Cutting a cube into fragments: lower bounds in the Hubbard model

The eight sites have one orbital each, and the 12 bonds are 1–2–3–4, 5–6–7–8, 1–4, 1–5, 2–6, 3–7, 4–8 and 5–8. The Hamiltonian is H = −t Σ hᵢⱼ + U Σ nᵢ↑nᵢ↓, where hᵢⱼ = Σσ (c†ᵢσ cⱼσ + h.c.) hops along a bond. Here t = 1 and U = 4, so energies are in units of t.

We bound E₀, the lowest energy of this finite lattice model with six electrons, using interacting pieces of at most six sites.

Bounds are rounded outwards (lower ones down, upper ones up, after a tiny safety margin that can shift even round values), unless marked “about”. Gaps and percentages come from the printed numbers.

From above, the best determinant found, which breaks spin symmetry with |n↑ − n↓| up to 0.46, gives −6.453 and a Lanczos vector of spin 0 over 3136 determinants gives E₀ ≤ −7.417, with a hopping energy of −8.97. For a lower bound, put xᵢ = nᵢ − 1 and qᵢ = xᵢ²/2. Since Σxᵢ = −2, the on-site terms equal 4Σqᵢ − 4, and any multiple μ(Σxᵢ + 2) can be subtracted. If H is cut into pieces, E₀ is at least the sum of their lowest eigenvalues, each taken over all electron numbers N and spins S (Anderson's bound).

Start with the bonds. Each term is shared equally among those of the 12 pieces that contain it. Here μ = −3.6, which leaves a constant of 3.2. Like pieces share a row.

piece | how many | N, S | energy ≥
−h₁₂ + (4/3)(q₁ + q₂) + 1.2(x₁ + x₂) | 12 | 1, 1/2 | −1.534

So E₀ ≥ 3.2 − 12×1.534 = −15.208.

The next table tunes the shares, then adds a free-electron piece that spans the whole graph (its minimum is −Σ|one-electron levels|), and then lets overlapping pieces trade terms Sᵢ·Sⱼ, xᵢxⱼ and longer hops that cancel in the sum. Each entry has its own tuned μ.

pieces | how many | sites in each | equal | tuned | free piece | trades | gap/hopping energy | seconds
bonds | 12 | 2 | −14.65 | −14.65 | −9.78 | −9.78 | 26% | 0.09
stars (a site and its neighbours) | 8 | 4 | −10.93 | −10.34 | −9.36 | −9.08 | 19% | 0.2
connected triples | 24 | 3 | −13.32 | −12.95 | −9.69 | −9.53 | 24% | 0.2
squares | 6 | 4 | −9.15 | −9.15 | −8.83 | −8.42 | 11% | 0.4
connected sets of four | 38 | 4 | −11.50 | −9.15 | −8.83 | −8.42 | 11% | 1
fused squares (joined in pairs where they share a bond) | 12 | 6 | −8.85 | −8.47 | −8.40 | −7.95 | 5.9% | 4.0

For the fused squares, the three steps remove 27%, 5% and 31% of the equal shares' gap. Without the free piece, the tuned bonds, stars and connected triples do worse than simply dropping U, which gives about −10.00.

Here is a whole certificate on the fused squares, with the shares from the column “trades” rounded. Here μ = −1.59, which leaves a constant of −0.82. Copies are images under the symmetries of H. A piece's slack is its mean in the symmetry-averaged trial state less its bound.

piece | copies | N, S | energy ≥ | slack
−0.18h₁₂ + 0.05(h₁₃ + h₁₆ + h₂₄ + h₂₅) − 0.11(h₁₄ + h₁₅ + h₂₃ + h₂₆) − 0.12(h₃₄ + h₅₆) + 0.02(h₃₅ + h₄₆) − 0.03(h₃₆ + h₄₅) + (52/75)(q₁ + q₂) + 0.32(q₃ + q₄ + q₅ + q₆) + 0.32(x₁ + x₂) + 0.13(x₃ + x₄ + x₅ + x₆) + 0.04x₁x₂ + 0.03(x₁x₃ + x₁x₆ + x₂x₄ + x₂x₅) + 0.02(x₁x₄ + x₁x₅ + x₂x₃ + x₂x₆) − 0.06(x₃x₄ + x₃x₆ + x₄x₅ + x₅x₆) + 0.02S₁·S₂ + 0.01(S₁·S₃ + S₁·S₆ + S₂·S₄ + S₂·S₅ + S₃·S₄ + S₅·S₆) − 0.01(S₁·S₄ + S₁·S₅ + S₂·S₃ + S₂·S₆) − 0.02(S₃·S₆ + S₄·S₅) | 12 | 5, 1/2 | −0.504 | 0.037
−0.14(h₁₂ + h₁₃ + h₁₄ + h₁₅ + h₁₆ + h₁₈ + h₂₃ + h₂₄ + h₂₅ + h₂₆ + h₂₇ + h₃₄ + h₃₆ + h₃₇ + h₃₈ + h₄₅ + h₄₇ + h₄₈ + h₅₆ + h₅₇ + h₅₈ + h₆₇ + h₆₈ + h₇₈) − 0.12(h₁₇ + h₂₈ + h₃₅ + h₄₆) − 0.15(x₁ + x₂ + x₃ + x₄ + x₅ + x₆ + x₇ + x₈) | 1 | free | −1.261 | 0.272

So E₀ ≥ −0.82 − 12×0.504 − 1.261 = −8.129. The slacks of all copies add up to 0.716, which is this certificate's gap up to rounding, and 62% of that lies in the piece on {1, 2, 3, 4, 5, 6} and its images. The best entry in the table of all the cuts gives −7.95 ≤ E₀ ≤ −7.417.